Weighted clusters for the spin-1/2 J–Q model on the bilayer triakis triangular lattice, J = (1, 1, 1, 1), Q = 1

Spins 1/2 sit on the infinite bilayer triakis triangular lattice. Its 2D cell has six sites (A1, A2, B1 to B4), and A1(1,0) is A1 shifted by (1,0) cells. Each cell's 21 bonds form four symmetry classes:
class 1, J₁ = 1: A1–A1(1,0), A1–A1(0,1), A1–A1(1,−1), A2–A2(1,0), A2–A2(0,1), A2–A2(1,−1) (in a layer, making separate nets)
class 2, J₂ = 1: A1–B1, A1–B1(0,−1), A1–B1(1,−1), A1–B3, A1–B3(−1,0), A1–B3(0,−1), A2–B2, A2–B2(0,−1), A2–B2(1,−1), A2–B4, A2–B4(−1,0), A2–B4(0,−1) (in a layer, making separate nets)
class 3, J₃ = 1: A1–A2 (rungs, making dimers)
class 4, J₄ = 1: B1–B2, B3–B4 (rungs, making dimers)
H = Σ J Sᵢ·Sⱼ − Q Σ R counts each bond once, with Q = 1 and ħ = 1. Each cell has a term R on the rings A1–A1(0,1)–A2(0,1)–A2, A1–A1(1,−1)–A2(1,−1)–A2 and A1–A1(1,0)–A2(1,0)–A2. On a ring 1–2–3–4, R = Π₁₂Π₃₄ + Π₁₄Π₂₃, with the singlet projector Πᵢⱼ = 1/4 − Sᵢ·Sⱼ. Bound the ground-state energy per site, e.

Bounds are rounded outwards (lower ones down, upper ones up). Unless stated otherwise, gaps and percentages come from the printed numbers.

Let c₁, c₂, c₃, c₄ be the means of ⟨S·S⟩ over each class and r that of ⟨R⟩ over the rings. Then e = c₁ + 2c₂ + (1/6)c₃ + (1/3)c₄ − 0.5 r. One bond has S·S = −3/4, 1/4 at total spin 0, 1, with levels −0.75, 0.25. R lies between 0 and 3/2. Term by term, e ≥ −(7/2) × 0.75 − (1/2) × 1.5 = −3.3750.

Any state bounds e from above. These repeat a unit along the given cell vectors, perhaps with commuting or disjoint gates on top, so that interval arithmetic can evaluate them on the infinite lattice.
optimized unit | repeated by | e ≤
twelve unentangled spins | (1,0) (1,−2) | −0.5912
one 16-site and one 2-site cluster | (1,1) (1,−2) | −1.0611
one 16-site and one 2-site cluster joined by two 4-site gates | (1,1) (1,−2) | −1.0663

For Anderson's cluster bound, spread one cell's total couplings, 6 for c₁, 12 for c₂, 1 for c₃, 2 for c₄ and −3 for r, over the matching terms in a cluster, to make an operator W. Averaged over its symmetry copies, ⟨W⟩ = 6e in the ground state, so e ≥ λ/6 for its lowest eigenvalue λ. The weights can be tuned, and other terms added with weights that cancel over equivalent places, since neither changes that average. These are five of 36 clusters tried with tuned weights, each the best trade-off of bound and simplicity in its size range, except III, picked as a weaker contrast:
I, B1 with its four neighbours and three further sites: B1, A1, B2, A1(0,1), A1(−1,1), B3(−1,1), A2(0,1), A2(−1,1)
II, B1 with its four neighbours and five further sites: B1, A1, B2, A1(0,1), A1(−1,1), A2, A2(0,1), A2(−1,1), B3(−1,1), A1(−1,2)
III, a class-1 triangle with six of its 25 neighbours and three further sites: A1, A1(1,0), A1(0,1), B1, B1(1,0), B1(1,−1), A2, A2(1,0), A2(0,1), B2, B2(1,0), B2(1,−1)
IV, a triangle with ten of its 20 neighbours: A1, B1, A1(0,1), A1(−1,1), B3, A1(1,0), B2, B3(−1,0), B3(−1,1), A1(−1,0), A1(−1,2), A2, A2(0,1)
V, a square with twelve of its 22 neighbours: A1, A2, B2, B1, A1(0,1), A2(0,1), A1(−1,1), A2(−1,1), B3, B4, B3(−1,0), B4(−1,0), A1(1,0), A1(−1,0), A2(1,0), A2(−1,0)

The table has certified lower bounds on e, with the number of free weights in brackets. The gap is from a row's best bound to the best trial state's energy, relative to 1.0038, that state's depth below the infinite-temperature energy −0.0625.
cluster | sites | bonds by class | equal weights | tuned weights | added pair terms | added four-site terms | gap | seconds
I | 8 | 4+7+2+1 | −1.4405 | −1.3300 (5) | −1.3213 (9) | −1.3009 (48) | 23% | 0.3
II | 10 | 8+9+3+1 | −1.3908 | −1.2493 (11) | −1.2446 (20) | −1.2257 (180) | 16% | 8
III | 12 | 6+12+3+3 | −1.3454 | none free | none free | none free | 28% | 0.1
IV | 13 | 10+14+2+1 | −1.5455 | −1.2285 (12) | −1.2119 (31) | not run | 15% | 4
V | 16 | 14+18+5+3 | −1.2605 | −1.2010 (13) | −1.1979 (22) | not run | 13% | 37
On V, tuned weights close 31% of the gap from −1.2605 and added pair terms 1.6%. The 10 sites of II beat the 12 of III by 0.1197.

Number the sites of V from 1 to 16. Each row's terms share its weight evenly.
for | terms | equal weight | mean in a ground state of that W | tuned weight
c₁ | 1–5, 1–7, 2–6, 2–8 | 12/7 | −0.022 | 4.68
c₁ | 1–13, 1–14, 2–15, 2–16 | 12/7 | −0.109 | 0.79
c₁ | 5–7, 6–8 | 6/7 | −0.103 | −0.05
c₁ | 5–13, 6–15, 7–14, 8–16 | 12/7 | −0.138 | 0.58
c₂ | 1–4, 2–3 | 4/3 | −0.163 | 2.86
c₂ | 1–9, 1–11, 2–10, 2–12 | 8/3 | −0.127 | 5.27
c₂ | 3–6, 3–8, 4–5, 4–7 | 8/3 | −0.157 | 1.44
c₂ | 5–9, 6–10, 7–11, 8–12 | 8/3 | −0.152 | 1.37
c₂ | 9–13, 10–15, 11–14, 12–16 | 8/3 | −0.169 | 1.06
c₃ | 1–2 | 0.2 | −0.607 | 4.29
c₃ | 5–6, 7–8 | 0.4 | −0.617 | −0.63
c₃ | 13–15, 14–16 | 0.4 | −0.644 | −2.66
c₄ | 3–4 | 2/3 | −0.628 | 0.73
c₄ | 9–10, 11–12 | 4/3 | −0.630 | 1.27
r | 1–5–6–2, 7–1–2–8 | −6/7 | 1.015 | −0.24
r | 1–13–15–2, 14–1–2–16 | −6/7 | 1.118 | −2.49
r | 7–5–6–8 | −3/7 | 1.086 | −0.34
r | 5–13–15–6, 14–7–8–16 | −6/7 | 1.174 | 0.07
Equal weights let c₁ be −0.138 on 5–13 but −0.022 on the equivalent 1–5. Tuning gives these two terms the weights 0.15 and 1.2, and both means become −0.069 in a mixture of the tuned W's lowest states. For total Sᶻ = 0, 1, 2, 3, 4, W's lowest levels are −7.2058, −7.1603, −7.1537, −6.9490, −6.7703, and no other sector goes below the least of them. With these rounded weights, interval Cholesky factorization proves W ≥ −7.2059, so e ≥ −1.2010.

That optimum still tells apart operators that the lattice makes equivalent. Added terms equalize the sets (a), (b) and (c) in turn, each the best of up to four tried, using eight of the nine further free weights.
set | added terms | mean just before its turn | weight
(a) | S·S on 1–3, 2–4 | 0.106 | 1.605
(a) | S·S on 1–10, 1–12, 2–9, 2–11 | 0.106 | 1.612
(a) | S·S on 3–5, 3–7, 4–6, 4–8 | 0.101 | −0.896
(a) | S·S on 5–10, 6–9, 7–12, 8–11 | 0.101 | −0.883
(a) | S·S on 9–15, 10–13, 11–16, 12–14 | 0.099 | −1.438
(b) | S·S on 1–6, 1–8, 2–5, 2–7 | 0.057 | −1.101
(b) | S·S on 1–15, 1–16, 2–13, 2–14 | 0.058 | 1.309
(b) | S·S on 5–8, 6–7 | 0.044 | −0.127
(b) | S·S on 5–15, 6–13, 7–16, 8–14 | 0.046 | −0.081
(c) | S·S on 3–13, 3–14, 4–15, 4–16 | −0.029 | 0.219
(c) | S·S on 5–12, 6–11, 7–10, 8–9 | −0.052 | −0.219
The 18 earlier weights are now 4.236, 1.249, 0.196, 0.319, 4.103, 6.536, 0.748, 0.582, 0.031, 4.408, −0.223, −3.185, 0.804, 1.196, 0.044, −2.966, −0.06, −0.018. With this rounding, W ≥ −7.1874, so e ≥ −1.1979, a gain of 0.0031. With unrounded weights, the three steps bring 71%, 14% and 15% of the gain.

So −1.1979 ≤ e ≤ −1.0663, which is 0.4751 to 0.6067 below the unentangled state's −0.5912.
uncertified mean | optimum of cluster V | best trial state | difference × coefficient in e
c₁ | −0.0682 | −0.0138 | 0.0544
c₂ | −0.1255 | −0.0584 | 0.1342
c₃ | −0.6427 | −0.7066 | −0.0107
c₄ | −0.6534 | −0.7067 | −0.0178
r | 1.1074 | 1.1648 | −0.0287
The last column adds up to 0.1314, which differs from cluster V's gap of 0.1316 owing to rounding.

Retuning cluster IV, without added terms, at other values of Q gives these bounds, beside some of its uncertified means:
Q | e ≥ | r
0.25 | −0.8441 | 0.88
0.5 | −0.9620 | 1.00
0.75 | −1.0915 | 1.07
1.25 | −1.3706 | 1.15
1.5 | −1.5163 | 1.18
2 | −1.8151 | 1.21
Used as a trial state at another Q, the original ground state has energy e + (−0.5 r)(Q − 1), which can't be below that row's bound. Since e ≤ −1.0663, Q = 0.25 gives r ≥ (−0.8441 + 1.0663)/0.375 ≥ 0.592.